Diamagnetism and the Landau bound combined

(a) A particle in the plane has H = Π² + V, where Π = p − A and ħ = 2m = 1. The field curl A is B = 2r² + 1, and V = r⁴. Enclose its lowest energy E₀ over all angular momenta.
(b) As in (a), with V = 2r⁴.

Bounds are rounded outwards (lower ones down, upper ones up). Gaps and percentages come from the rounded numbers as printed.

(a) As [Π₁, Π₂] = iB, Π² − B is a square. By the diamagnetic inequality also Π² ≥ div W − W² for any radial field W, with div W = W′ + W/r. Mixing them in shares θ and 1 − θ gives H ≥ U = V + θB + (1 − θ)(div W − W²).

θ = 1 has U = r⁴ + 2r² + 1, and so E₀ ≥ 1.

θ = 0 with W = r²/4 + 9r/8 has
  U = r⁴ + (−r⁴/16 − 9r³/16 − 81r²/64 + 3r/4 + 9/4) = 15r⁴/16 − 9r³/16 − 81r²/64 + 3r/4 + 9/4
  U − 33/16 = 15r⁴/16 − 9r³/16 − 81r²/64 + 3r/4 + 3/16 = r(r − 1)²(15r/16 + 21/16) + (27/64)(r − 2/3)² ≥ 0
so E₀ ≥ 33/16 > 2.062.

θ = 1/3 with W = r²/4 + 3r/2 has
  U = r⁴ + (1/3)(2r² + 1) + (2/3)(−r⁴/16 − 3r³/4 − 9r²/4 + 3r/4 + 3) = 23r⁴/24 − r³/2 − 5r²/6 + r/2 + 7/3
  U − 37/16 = 23r⁴/24 − r³/2 − 5r²/6 + r/2 + 1/48 = (r − 3/4)²(23r²/24 + 15r/16 + 13/384) + 3r/128 + 11/6144 ≥ 0
so E₀ ≥ 37/16 > 2.312.

Upper bound. Take A azimuthal, of size r³/2 + r/2. Radial states see the potential r⁶/4 + 3r⁴/2 + r²/4. The state ψ = e^(−ar²/2) has ⟨rⁿ⁺²⟩/⟨rⁿ⟩ = (n + 2)/(2a), and kinetic energy a. So ⟨H⟩ = a + 3/(2a³) + 3/a² + 1/(4a), which has a minimum near a = 2.06, and a = 2 gives E₀ ≤ 2 + 3/16 + 3/4 + 1/8 = 49/16 < 3.063.

So 2.312 ≤ E₀ ≤ 3.063, a gap of 30% of ⟨Π²⟩ (2.53). Numerically (uncertified) E₀ ≈ 3.0000. On the same scale the lower bounds 1.000, 2.062 and 2.312 miss it by 79%, 37% and 27%, and the upper by 2.5%.

(b) θ = 1 has U = 2r⁴ + 2r² + 1, and so E₀ ≥ 1.

θ = 0 with W = 2r²/5 + 7r/5 has
  U = 2r⁴ + (−4r⁴/25 − 28r³/25 − 49r²/25 + 6r/5 + 14/5) = 46r⁴/25 − 28r³/25 − 49r²/25 + 6r/5 + 14/5
  U − 21/8 = (r − 7/8)²(46r²/25 + 512r/245 + 8/35) + r³/98 + 67r²/1120 ≥ 0
so E₀ ≥ 21/8 > 2.62.

θ = 1/4 with W = r²/2 + 5r/3 has
  U = 2r⁴ + (1/4)(2r² + 1) + (3/4)(−r⁴/4 − 5r³/3 − 25r²/9 + 3r/2 + 10/3) = 29r⁴/16 − 5r³/4 − 19r²/12 + 9r/8 + 11/4
  U − 68/25 = 29r⁴/16 − 5r³/4 − 19r²/12 + 9r/8 + 3/100 = r(r − 5/6)²(29r/16 + 85/48) + (7/64)(r − 1/2)² + r/216 + 17/6400 ≥ 0
so E₀ ≥ 68/25 = 2.72.

Upper bound. Take A azimuthal, of size r³/2 + r/2. Radial states see the potential r⁶/4 + 5r⁴/2 + r²/4. The state ψ = e^(−ar²/2) has ⟨rⁿ⁺²⟩/⟨rⁿ⟩ = (n + 2)/(2a), and kinetic energy a. So ⟨H⟩ = a + 3/(2a³) + 5/a² + 1/(4a), which has a minimum near a = 2.32, and a = 5/2 gives E₀ ≤ 5/2 + 12/125 + 4/5 + 1/10 = 437/125 < 3.50.

So 2.72 ≤ E₀ ≤ 3.50, a gap of 29% of ⟨Π²⟩ (2.68). Numerically (uncertified) E₀ ≈ 3.416. On the same scale the lower bounds 1.00, 2.62 and 2.72 miss it by 90%, 30% and 26%, and the upper by 3.1%.